Weighted cluster bounds for the extended Hubbard model of poly(1,4-fulvenylene azomethine)

An infinite chain of C7H5N units is modelled by one π orbital on each of the sites A, B, C, D, E, F, G (carbon); L (imine nitrogen). Each cell's bonds, with the far end's cell offset in brackets, are of nine types:
  α: A–B, with t = 2.6
  β: C–D, with t = 2.6
  γ: E–F, with t = 2.6
  δ: G–L, with t = 2.6
  ζ: A–E, with t = 2.2
  θ: B–C, with t = 2.2
  ι: D–E, with t = 2.2
  ν: D–G, with t = 2.2
  ξ: L–A(1), with t = 2.2
Coordination numbers are 3 for A, D and E, 2 for B, C, G and L, and 1 for F.

  H = Σ_bonds [−t T_ij + V q_i q_j] + Σ_sites [(U/2) q_i² + ε q_i],

with T_ij = Σ_σ (c†_iσ c_jσ + h.c.) and q_i = n_i − 1. Here V = 1.5 and U = 6; ε = 0 on A, B, C, D, E, F and G; ε = −1.2 on L. Energies are in eV. There is n = 1 electron per site, and e is the ground-state energy per site. How well do clusters of 2 to 7 sites bound e from below?

Bounds are rounded outwards (lower ones down, upper ones up), and levels are rounded down unless marked “about”. Unless stated otherwise, gaps and percentages come from the printed numbers.

Single bonds. Sharing each site's terms equally among its bonds writes H as a sum of two-site operators h.
  α, 1 per cell (1 = A, 2 = B): h = −2.6 T_12 + 1.5 q_1 q_2 + q_1² + 1.5 q_2². Its lowest level, with two electrons, is 0.5 − 0.1√2729 ≥ −4.7240.
  β, 1 per cell (1 = C, 2 = D): h = −2.6 T_12 + 1.5 q_1 q_2 + 1.5 q_1² + q_2². Its lowest level, with two electrons, is 0.5 − 0.1√2729 ≥ −4.7240.
  γ, 1 per cell (1 = E, 2 = F): h = −2.6 T_12 + 1.5 q_1 q_2 + q_1² + 3 q_2². Its lowest level, with two electrons, is −4.0982.
  δ, 1 per cell (1 = G, 2 = L): h = −2.6 T_12 + 1.5 q_1 q_2 + 1.5(q_1² + q_2²) − 0.6 q_2. Its lowest level, with two electrons, is −4.5295.
  ζ, 1 per cell (1 = A, 2 = E): h = −2.2 T_12 + 1.5 q_1 q_2 + (q_1² + q_2²). Its lowest level, with two electrons, is −4.1571.
  θ, 1 per cell (1 = B, 2 = C): h = −2.2 T_12 + 1.5 q_1 q_2 + 1.5(q_1² + q_2²). Its lowest level, with two electrons, is −3.7135.
  ι, 1 per cell (1 = D, 2 = E): the same h as ζ.
  ν, 1 per cell (1 = D, 2 = G): h = −2.2 T_12 + 1.5 q_1 q_2 + q_1² + 1.5 q_2². Its lowest level, with two electrons, is 0.5 − 0.1√1961 ≥ −3.9284.
  ξ, 1 per cell (1 = L, 2 = A): h = −2.2 T_12 + 1.5 q_1 q_2 + 1.5 q_1² + q_2² − 0.6 q_1. Its lowest level, with two electrons, is −3.9607.
The minima add, so e ≥ [−4.724 − 4.724 − 4.0982 − 4.5295 − 4.1571 − 3.7135 − 4.1571 − 3.9284 − 3.9607]/8 ≥ −4.7491.

Upper bounds come from trial states. Uncorrelated sites, filled at random so as to minimize just the on-site terms, have energy 0. A Hartree–Fock state (local spins up to 0.13, hardly any net spin) gives e ≤ −2.0082. Matrix-product states of bond dimension 16, 40 and 100 give e ≤ −2.1406, −2.1763 and −2.1807. A gap is the distance from a lower bound to −2.1807, relative to the energy 2.1807 gained over the uncorrelated sites.

Anderson's clusters. Averaging a ground state over the lattice's symmetries keeps its energy and gives equivalent terms equal means. So if a cluster operator h has the same total coefficient, for each type of term, as one cell of H − μ Σ q_i, then 8e = ⟨h⟩, which is at least the lowest level λ of h over all sectors of particle number and Sᶻ. Each bound has its own best μ, and a cluster's means refer to a mixture of the lowest states of h with the right density. Several clusters (I, II, …) may share h, and then their λ add. In equal sharing, each of them counts once for every symmetric copy that it has per cell. The table gives the lower bound on e when each total is shared equally, and when the shares are optimized. Sites are named by position, so B1 is site B of cell 1.
row | sites | shape | bonds | largest sector | equal weights | optimized | gap | seconds
(a) | A0 D0 E0 F0; A0 B0 C0 D0; D0 G0 L0 A1 | star; path; path | 1γ 1ζ 1ι; 1α 1β 1θ; 1δ 1ν 1ξ | 36 | −2.8821 | −2.8484 | 31% | 0.5
(b) | A0 B0 C0 D0 E0; D0 E0 F0 G0 L0; L0 A1 B1 E1 F1 | 5-ring; path; tree | 1α 1β 1ζ 1θ 1ι; 1γ 1δ 1ι 1ν; 1α 1γ 1ζ 1ξ | 100 | −2.6815 | −2.5609 | 17% | 1
(c) | A0 B0 C0 D0 E0; C0 D0 G0 L0 A1; L0 A1 B1 E1 F1 | 5-ring; path; tree | 1α 1β 1ζ 1θ 1ι; 1β 1δ 1ν 1ξ; 1α 1γ 1ζ 1ξ | 100 | −2.7924 | −2.6230 | 20% | 0.9
(d) | A0 B0 C0 D0 E0 F0; C0 D0 G0 L0 A1 B1; L0 A1 D1 E1 F1 G1 | 5-ring, one dangling site; path; tree | 1α 1β 1γ 1ζ 1θ 1ι; 1α 1β 1δ 1ν 1ξ; 1γ 1ζ 1ι 1ν 1ξ | 400 | −2.7691 | −2.3861 | 9.4% | 4
(e) | A0 B0 C0 D0 E0 F0; C0 D0 E0 G0 L0 A1; L0 A1 B1 C1 D1 E1 | 5-ring, one dangling site; tree; 5-ring, one dangling site | 1α 1β 1γ 1ζ 1θ 1ι; 1β 1δ 1ι 1ν 1ξ; 1α 1β 1ζ 1θ 1ι 1ξ | 400 | −2.5437 | −2.3123 | 6.0% | 4
(f) | A0 B0 C0 D0 E0 F0 G0; D0 G0 L0 A1 B1 E1 F1 | 5-ring, two dangling sites; tree | 1α 1β 1γ 1ζ 1θ 1ι 1ν; 1α 1γ 1δ 1ζ 1ν 1ξ | 1225 | −2.4265 | −2.2961 | 5.3% | 6
(g) | A0 B0 C0 D0 E0 F0 G0; D0 G0 L0 A1 B1 C1 E1 | 5-ring, two dangling sites; tree | 1α 1β 1γ 1ζ 1θ 1ι 1ν; 1α 1δ 1ζ 1θ 1ν 1ξ | 1225 | −2.5481 | −2.2943 | 5.2% | 5
With equal weights (d) and (g) each lose to some smaller cluster. Optimized, (d) with 6 sites beats every equal-weight row.

Number the sites as listed, from 1. Row (a) has bonds γ 34, ζ 13, ι 23 in I, α 12, β 34, θ 23 in II and δ 23, ν 12, ξ 34 in III. In its certificate, at μ = −0.27, h is the sum over rows of the coefficient times the average of the operators.
operators | equal share | mean at equal shares (uncertified) | optimized coefficient, rounded
q_i² on A, total 3:
  I: q_1² | 1/3 | 0.22 | 0.17
  II: q_1² | 1/3 | 0.40 | 1.56
  III: q_4² | 1/3 | 0.41 | 1.27
q_i² on D, total 3:
  I: q_2² | 1/3 | 0.22 | 0.16
  II: q_4² | 1/3 | 0.40 | 1.57
  III: q_1² | 1/3 | 0.40 | 1.27
q_i on A, total 0.27:
  I: q_1 | 1/3 | 0.01 | 0.12
  II: q_1 | 1/3 | 0.02 | 0.56
  III: q_4 | 1/3 | −0.12 | −0.41
q_i on D, total 0.27:
  I: q_2 | 1/3 | 0.01 | −0.06
  II: q_4 | 1/3 | 0.02 | 0.28
  III: q_1 | 1/3 | 0.06 | 0.05
The terms that leave no choice add −2.6 T_34 − 2.2 T_13 − 2.2 T_23 + 3 q_3² + 3 q_4² + 1.5 q_3 q_4 + 1.5 q_1 q_3 + 1.5 q_2 q_3 + 0.27 q_3 + 0.27 q_4 on I; −2.6 T_12 − 2.6 T_34 − 2.2 T_23 + 3 q_2² + 3 q_3² + 1.5 q_1 q_2 + 1.5 q_3 q_4 + 1.5 q_2 q_3 + 0.27 q_2 + 0.27 q_3 on II; −2.6 T_23 − 2.2 T_12 − 2.2 T_34 + 3 q_2² + 3 q_3² + 1.5 q_2 q_3 + 1.5 q_1 q_2 + 1.5 q_3 q_4 − 0.93 q_3 + 0.27 q_2 on III.
With 0, 1, 2, … electrons the lowest levels are about 10.23, 0.55, −5.75, −6.609, −6.610, −6.610, −5.47, 1.26, 11.43 on I; 12.25, 3.25, −3.41, −6.48, −8.525, −5.72, −1.87, 5.43, 15.01 on II; 14.06, 4.34, −2.67, −5.65, −7.653, −6.07, −3.50, 2.93, 12.02 on III. The proved minima give e ≥ [−6.6105 − 8.5246 − 7.6530]/8 ≥ −2.8486. A separate certificate, not shown, has less rounded coefficients, and its own minima over all particle numbers give −2.8484. Equal weights let ⟨q_4²⟩ in III exceed ⟨q_1²⟩ in I by 0.19, and the optimum brings both to about 0.37.

Reweighting (a) gains 0.0337, or 4.8% of its gap at equal weights. By the unrounded bounds of separate runs, reweighting only q_i² gives 85% of that gain and only q_i gives 16%.

The gap 0.6677 of (a) splits among the terms of H by the difference of their uncertified means:
term | coefficient per site | mean in the bound | in the best trial state | part of the gap
T_ij on α bonds | −0.325 | 1.8171 | 1.4957 | 0.1045
T_ij on β bonds | −0.325 | 1.8175 | 1.4876 | 0.1072
T_ij on γ bonds | −0.325 | 0.9558 | 1.6588 | −0.2285
T_ij on δ bonds | −0.325 | 0.8822 | 1.5790 | −0.2265
T_ij on ζ bonds | −0.275 | 1.2102 | 0.6047 | 0.1665
T_ij on θ bonds | −0.275 | 0.6564 | 0.8142 | −0.0434
T_ij on ι bonds | −0.275 | 1.2171 | 0.6109 | 0.1667
T_ij on ν bonds | −0.275 | 1.7170 | 0.7582 | 0.2637
T_ij on ξ bonds | −0.275 | 1.7156 | 0.7433 | 0.2674
q_i² on B | 0.375 | 0.3862 | 0.3569 | −0.0110
q_i² on C | 0.375 | 0.3851 | 0.3554 | −0.0111
q_i² on E | 0.375 | 0.4449 | 0.3669 | −0.0293
q_i² on F | 0.375 | 0.1655 | 0.3190 | 0.0576
q_i² on G | 0.375 | 0.3941 | 0.3592 | −0.0131
q_i² on L | 0.375 | 0.3964 | 0.3661 | −0.0114
q_i q_j on α bonds | 0.1875 | −0.3320 | −0.2205 | 0.0209
q_i q_j on β bonds | 0.1875 | −0.3308 | −0.2187 | 0.0210
q_i q_j on γ bonds | 0.1875 | −0.0999 | −0.2544 | −0.0290
q_i q_j on δ bonds | 0.1875 | −0.1139 | −0.2497 | −0.0255
q_i q_j on ζ bonds | 0.1875 | −0.1914 | −0.0625 | 0.0242
q_i q_j on ι bonds | 0.1875 | −0.1938 | −0.0640 | 0.0243
q_i q_j on ν bonds | 0.1875 | −0.3003 | −0.0874 | 0.0399
q_i q_j on ξ bonds | 0.1875 | −0.3022 | −0.0831 | 0.0411
Four smaller terms, not listed, make up −0.0086. These approximate parts add up to 0.6676.

Result: −2.2943 ≤ e ≤ −2.1807 eV, a gap of 5.2%. The lower bound comes from row (g), by a separate certificate that is not shown. The best mean-field energy found, −2.0082, is too high by 0.1725 to 0.2861.